A moment bootstrap for the Hubbard model on the two-leg ladder at n = 1

Spin-½ electrons move on an infinite one-dimensional lattice with sites A and B in each cell. Each cell's bonds, with the far end's cell offset in brackets, are of two types:
  α (legs): A–A(1), B–B(1)
  β (rungs): A–B
Each site has three bonds.

  H = −Σ_bonds t T_ij + Σ_sites (U/2) q_i²,

with T_ij = Σ_σ (c†_iσ c_jσ + h.c.) and q_i = n_i − 1. Here t = 1 and U = 12. There is n = 1 electron per site, and e is the ground-state energy per site. Which families of operators raise the lower bound on e most?

Bounds on e are rounded outwards (lower ones down, upper ones up). Gaps and percentages come from the rounded bounds.

For any operators O_a, the matrix ⟨O_a† O_b⟩ is positive semidefinite. The expectation values (moments) of a ground state averaged over the symmetries of H, particle–hole included, obey this. So the least energy of all symmetric moments that do, and that have the given density, is a lower bound, which a sum of squares certifies. Sites are named by position, so B1 is site B of cell 1. The equation of motion
  [c↑(A1), H] = −[c↑(A0) + c↑(B1) + c↑(A2)] + 12(n↓(A1) − ½) c↑(A1)
suggests which O to try.

Positive density matrices on single bonds, kept throughout, give e ≥ −1.2427. At that optimum the amplitudes g = ⟨c†_i↑ c_j↑⟩ around a site have Σg² = 3 × 0.3536² ≈ 0.375, above Pauli's limit ⟨n↑⟩(1 − ⟨n↑⟩) = 0.500 × 0.500 ≈ 0.250. Operators are taken from windows: those of radius 0 to 5, counted in bonds, around the site A0 hold 1, 4, 8, 12, 16 and 20 sites. Taking as O every c_i and c†_i in the largest window gives −1.0637. That optimum has Σg² = 3 × 0.237² ≈ 0.169. The site is empty, spin up, spin down or doubly occupied with probabilities 0.030, 0.470, 0.470 and 0.030, for which Cauchy–Schwarz allows 0.470(√0.030 + √0.030)² ≈ 0.056, so no state has these moments. Adding b_iσ = (2n_i,−σ − 1)c_iσ gives −0.4360. With windows of radius 0, 1, 2, 3 and 5 this bound is −1.2427, −0.4642, −0.4372, −0.4361 and −0.4360.

Upper bounds come from trial states. Uncorrelated sites, filled at random so as to minimize just the on-site terms, have energy 0. A Hartree–Fock state in a doubled cell (local spins up to 0.48, hardly any net spin) gives e ≤ −0.2444. Matrix-product states of bond dimension 16, 40 and 100 give e ≤ −0.2903, −0.2994 and −0.2999. A gap is the distance from a lower bound to −0.2999, relative to the energy 0.2999 gained over the uncorrelated sites.

Each round now tries every remaining family and keeps the best. One-site operators fill the window of radius 5, and the others that of radius 4, which has 21 bonds. Here a pair i, j is a bond; a triple i, j, k is any three connected sites; l is two bonds from i; S is the spin. Adjoints and all spin components are included. The 4-site ρ is the density matrix of the sites A0 B0 A1 B1. Each entry is the rise of the rounded lower bound, in percent of the distance 0.1361 from −0.4360 to the upper bound, and 0 stands for anything under 0.05.
family | new moments at first | round 1 | round 2 | round 3 | round 4
{n_i, n_i², S_i, c†_i c_j} | 182 | 0 | 0 | 0 | 0
{c_i c_i, c_i c_j} | 72 | 0 | 0 | 0 | 0
q_i c_j | 89 | 14.1 | 0.3 | 0.2 | 0.1
S_i c_j | 126 | 73.8 | kept | kept | kept
c†_i c_j c_j | 88 | 2.2 | 0.1 | 0.1 | 0.1
S_i b_j | 126 | 59.5 | 8.0 | kept | kept
c_i c_j c_k | 189 | 0 | 0 | 0 | 0
c†_i c_l | 156 | 0 | 0 | 0 | 0
q_i c_l | 125 | 0.8 | 0.3 | 0.2 | 0.1
S_i c_l | 186 | 22.6 | 7.6 | 7.2 | kept
S_i S_l | 112 | 0 | 0 | 0 | 0
4-site ρ | 160 | 2.1 | 2.0 | 3.2 | 0.1
Most of what S_i b_j offered in round 1 is also supplied by S_i c_j.

In the ladder each row adds to those above it. The last columns are some uncertified means at one optimum. Sums and limits use their unrounded values.
added | moments | largest matrix | seconds for this solve alone | lower bound | gap | q_i² | T_ij on α | T_ij on β | S_i·S_j on α | S_i·S_j on β | Σg² | its Cauchy–Schwarz limit
bonds only | 13 | 4 | <0.1 | −1.2427 | 314% | 0.147 | 1.414 | 1.414 | −0.640 | −0.640 | 0.375 | 0.125
c_i | 21 | 20 | <0.1 | −1.0637 | 255% | 0.060 | 0.948 | 0.948 | −0.705 | −0.705 | 0.169 | 0.056
b_i | 39 | 40 | <0.1 | −0.4360 | 45% | 0.057 | 0.526 | 0.501 | −0.511 | −0.506 | 0.050 | 0.053
S_i c_j | 165 | 82 | 0.2 | −0.3356 | 12% | 0.051 | 0.447 | 0.392 | −0.399 | −0.344 | 0.035 | 0.049
S_i b_j | 396 | 124 | 0.8 | −0.3247 | 8.3% | 0.050 | 0.427 | 0.390 | −0.405 | −0.373 | 0.032 | 0.047
S_i c_l | 844 | 176 | 4 | −0.3149 | 5.0% | 0.048 | 0.416 | 0.378 | −0.387 | −0.355 | 0.031 | 0.046
q_i c_l | 1209 | 228 | 8 | −0.3147 | 4.9% | 0.048 | 0.415 | 0.377 | −0.386 | −0.355 | 0.030 | 0.046
A spin with three neighbours has Σ_j S_i·S_j ≥ −1.25. In the row 'b_i', a site holds a spin with probability 0.944, which allows −1.180, yet the sum is −1.528. The later rows respect this to 0.01.

From the bound −0.3147 after round 4, leaving out c_i costs 0.3524; b_i costs 0.3510; S_i c_j costs 0.0105; S_i b_j costs 0.0104; S_i c_l costs 0.0097; q_i c_l costs 0.0002.

The gap 0.0148 of the best bound splits among the terms of H by the difference of their uncertified means:
term | coefficient per site | mean in the bound | in the best trial state | part of the gap
q_i² | 6 | 0.04820 | 0.04500 | −0.01920
T_ij on α bonds | −1 | 0.41520 | 0.37388 | 0.04132
T_ij on β bonds | −0.5 | 0.37723 | 0.39213 | −0.00745
These approximate parts add up to 0.01467.

Result: −0.3147 ≤ e ≤ −0.2999, a gap of 4.9%. The best mean-field energy found, −0.2444, is too high by 0.0555 to 0.0703.